A moment bootstrap for the spinless model with two repulsions on the zigzag ladder at n = 1/2

Spinless fermions move on an infinite one-dimensional lattice. The bonds are of three types:
  α (first neighbours): j–(j+1), with t = 1, V = 4
  β (second neighbours): j–(j+2), with t = 0.3, V = 1.2
  γ (farther pairs): j–(j+3), with t = 0, V = 3
Each site has six bonds.

  H = Σ_bonds [−t T_ij + V q_i q_j],

with T_ij = c†_i c_j + h.c. and q_i = n_i − ½. There are n = 1/2 fermions per site, and e is the ground-state energy per site. Which families of operators raise the lower bound on e most?

Bounds on e are rounded outwards (lower ones down, upper ones up), and a tiny safety margin can shift even round values. Gaps and percentages come from the rounded bounds.

For any operators O_a, the matrix ⟨O_a† O_b⟩ is positive semidefinite. The expectation values (moments) of a ground state averaged over the symmetries of H obey this. So the least energy of all symmetric moments that do, and that have the given density, is a lower bound, which a sum of squares certifies. The equation of motion
  [c_3, H] = −0.3 [c_1 + c_5] − [c_2 + c_4] + 3 [q_0 + q_6] c_3 + 1.2 [q_1 + q_5] c_3 + 4 [q_2 + q_4] c_3
suggests which O to try.

Positive density matrices on single bonds, kept throughout, give e ≥ −3.35001. At that optimum the amplitudes g = ⟨c†_i c_j⟩ around a site have Σg² = 4 × 0.500² + 2 × 0.000² ≈ 1.000, above Pauli's limit ⟨n⟩(1 − ⟨n⟩) = 0.500 × 0.500 ≈ 0.250. Operators are taken from windows: those of radius 0 to 2, counted in bonds, around the sites 0 3 hold 2, 10 and 16 sites. Taking as O every c_i and c†_i in the largest window gives −2.69073. With windows of radius 0, 1 and 2 this bound is −3.35001, −2.69722 and −2.69073.

Upper bounds come from trial states. Uncorrelated sites, filled at random, have energy 0. A Hartree–Fock state in a doubled cell (densities that differ by up to 0.93 on equivalent sites) gives e ≤ −1.57857. A matrix-product state of bond dimension 16 gives e ≤ −1.57984. A gap is the distance from a lower bound to −1.57984, relative to the energy 1.57984 gained over the uncorrelated sites.

Each round now tries every remaining family and keeps the best. One-site operators fill the window of radius 2, and the others that of radius 1, which has 24 bonds. Here a pair i, j is a bond; a triple i, j, k is any three connected sites; l is two bonds from i. Adjoints are included. The 6-site ρ is the density matrix of the sites 0 1 2 3 4 5. Trials above a size limit were skipped. Each entry is the rise of the rounded lower bound, in percent of the distance 1.11089 from −2.69073 to the upper bound, and 0 stands for anything under 0.05.
family | new moments at first | round 1 | round 2 | round 3
{n_i, c†_i c_j} | 112 | 98.3 | kept | kept
c_i c_j | 44 | 57.7 | 0.1 | 0
q_i c_j | 176 | 97.5 | 0.2 | not tried
q_i q_j | 33 | 54.0 | 0.1 | 0
c†_i c_j c_k | 1020 | 0 | 0.9 | kept
c_i c_j c_k | 349 | 54.0 | 0.3 | 0.1
c†_i c_l | 48 | 0 | 0.2 | not tried
c_i c_l | 29 | 0 | 0 | 0
q_i c_l | 126 | 55.2 | 0 | not tried
6-site ρ | 198 | 97.3 | 0.7 | 0.2
Once {n_i, c†_i c_j} is in, the gain from c†_i c_j c_k grows from 0% to 0.9%. Most of what q_i c_j offered in round 1 is also supplied by {n_i, c†_i c_j}. Most of what 6-site ρ offered in round 1 is also supplied by {n_i, c†_i c_j}.

In the ladder each row adds to those above it. The last columns are some uncertified means at one optimum. Sums and limits use their unrounded values.
added | moments | largest matrix | seconds for this solve alone | lower bound | gap | T_ij on α | q_i q_j on α | T_ij on β | q_i q_j on β | q_i q_j on γ | Σg² | Pauli's limit
bonds only | 7 | 2 | <0.1 | −3.35001 | 112% | 1.000 | −0.250 | 1.000 | −0.250 | −0.250 | 1.000 | 0.250
c_i | 19 | 16 | <0.1 | −2.69073 | 70% | 0.641 | −0.250 | 0.000 | −0.250 | −0.250 | 0.231 | 0.250
{n_i, c†_i c_j} | 131 | 65 | <0.1 | −1.59849 | 1.2% | 0.288 | −0.231 | 0.004 | 0.213 | −0.214 | 0.043 | 0.250
c†_i c_j c_k | 1068 | 178 | 4 | −1.58851 | 0.55% | 0.281 | −0.230 | 0.001 | 0.212 | −0.213 | 0.040 | 0.250
6-site ρ | 1151 | 178 | 4 | −1.58673 | 0.44% | 0.278 | −0.231 | 0.0002 | 0.213 | −0.213 | 0.039 | 0.250

From the bound −1.58673 after round 3, leaving out c†_i c_j c_k costs 0.00387; 6-site ρ costs 0.00178; c_i costs 0.00084; {n_i, c†_i c_j} costs 0.00063.

The gap 0.00689 of the best bound splits among the terms of H by the difference of their uncertified means:
term | coefficient per site | mean in the bound | in the best trial state | part of the gap
T_ij on α bonds | −1 | 0.27797 | 0.25601 | 0.0220
q_i q_j on α bonds | 4 | −0.23086 | −0.23310 | −0.0090
T_ij on β bonds | −0.3 | 0.00016 | 0.00001 | 0.00005
q_i q_j on β bonds | 1.2 | 0.21254 | 0.21679 | 0.0051
q_i q_j on γ bonds | 3 | −0.21344 | −0.21719 | −0.0113

Result: −1.58673 ≤ e ≤ −1.57984, a gap of 0.44%.